11 repelling beads joined by 12 springs

Classical beads a to k move in three dimensions. Each of the springs ab, ah, bc, bj, bk, cd, de, ef, fg, fi, fj, gh has the energy r²/2, and each of the 55 pairs of beads adds 1/r, r being their distance. Springs can cross. Enclose the lowest energy E₀.

Bounds are rounded outwards (lower ones down, upper ones up), the best c down, and energies in other dimensions up. Gaps come from the printed bounds.

For any w > 0, 1/r ≥ m(w) − wr²/2 with m = (3/2)w^(1/3), and equality at w = 1/r³. Giving each pair a weight w leaves Σ m(w) plus a quadratic form in the positions, with the matrix Ω = L − L(w), where L is the springs' graph Laplacian and L(w) that of the weights. So Ω ⪰ 0 proves E₀ ≥ Σ m(w).

Equal weights. The degrees are 2, 4, 2, 2, 2, 4, 2, 2, 1, 2, 1, and det(λ − L) = λ(λ − 2)(λ² − 4λ + 2)(λ³ − 7λ² + 11λ − 4)(λ⁴ − 11λ³ + 39λ² − 52λ + 22). Its lowest nonzero root, 0.5272, must cover the eigenvalue 11w of L(w), so w = 0.04792 (rounded down) and E₀ ≥ 29.96.

Paths. There are 12, 19, 16, 8 pairs at graph distances D = 1, 2, 3, 4. Try w = c/D³. By Cauchy–Schwarz a pair's r² is at most D times the sum of r² along a shortest path, so it loads each spring there by c/D², shared equally among such paths. The loads, divided by c, are
bj fj: 1 + 4/4 + 5/9 + (11/3)/16 = 2.7847
ab bc ef fg: 1 + 4/4 + (9/2)/9 + (5/2)/16 = 2.6563
bk fi: 1 + 3/4 + 3/9 + 3/16 = 2.2708
ah cd de gh: 1 + 2/4 + (7/2)/9 + (13/6)/16 = 2.0243
Loads up to 1 keep Ω ⪰ 0, so c ≈ 0.3591. The unrounded c gives m ≈ 1.0662, 0.5331, 0.3554, 0.2665 and E₀ ≥ 30.74. Testing Ω directly allows c = 0.4948, for 34.20.

Free weights. E is convex in the Gram matrix of the beads, so its minimum in 10 dimensions is easy to find, and its unrounded distances give the best w, here rounded down.
pairs | D | r | w | m
ab bc ef fg | 1 | 1.498 | 0.297 | 1.0008
ah cd de gh | 1 | 1.304 | 0.451 | 1.1503
bj fj | 1 | 1.459 | 0.322 | 1.0281
bk fi | 1 | 1.334 | 0.42 | 1.1233
ac eg | 2 | 2.791 | 0.0459 | 0.5371
ag ce | 2 | 2.233 | 0.0897 | 0.6715
aj cj ej gj | 2 | 2.027 | 0.12 | 0.7399
ak ck ei gi | 2 | 2.251 | 0.0876 | 0.6662
bd bh df fh | 2 | 2.552 | 0.0601 | 0.5876
bf | 2 | 2.756 | 0.0477 | 0.5440
ij jk | 2 | 2.653 | 0.0535 | 0.5652
ad ch dg eh | 3 | 3.614 | 0.0211 | 0.4145
af be bg cf | 3 | 2.898 | 0.041 | 0.5172
bi fk | 3 | 4.049 | 0.015 | 0.3699
di dk hi hk | 3 | 3.515 | 0.023 | 0.4266
dj hj | 3 | 2.346 | 0.0774 | 0.6393
ae cg | 4 | 3.575 | 0.0218 | 0.4190
ai ci ek gk | 4 | 4.113 | 0.0143 | 0.3641
dh | 4 | 4.070 | 0.0148 | 0.3683
ik | 4 | 5.304 | 0.0067 | 0.2828
Ω has the diagonal 0.811, 2.399, 0.811, 0.797, 0.811, 2.399, 0.811, 0.797, 0.255, 0.614, 0.255, and exact elimination finds only the positive pivots 0.811, 1.79, 0.562, 0.310, 0.135, 0.120, 0.225, 0.002, 0.03, 0.003. So E₀ ≥ 35.370. Weights of 14 digits (<0.01 s) give 35.388501, and with the best of 150 descents in 3D,
35.388501 ≤ E₀ ≤ 35.388502.

Relative to the upper bound, the gap is 15% with equal weights, 13% with paths, 3.4% with the best c and under 0.0001% with free weights. The relaxed optimum spans 3 dimensions (numerically), with Σx² = 22.8, 16.1, 2.04 along its principal axes. The best energies found in 1D (51.2623) and in 2D (35.4376) obey the same bound.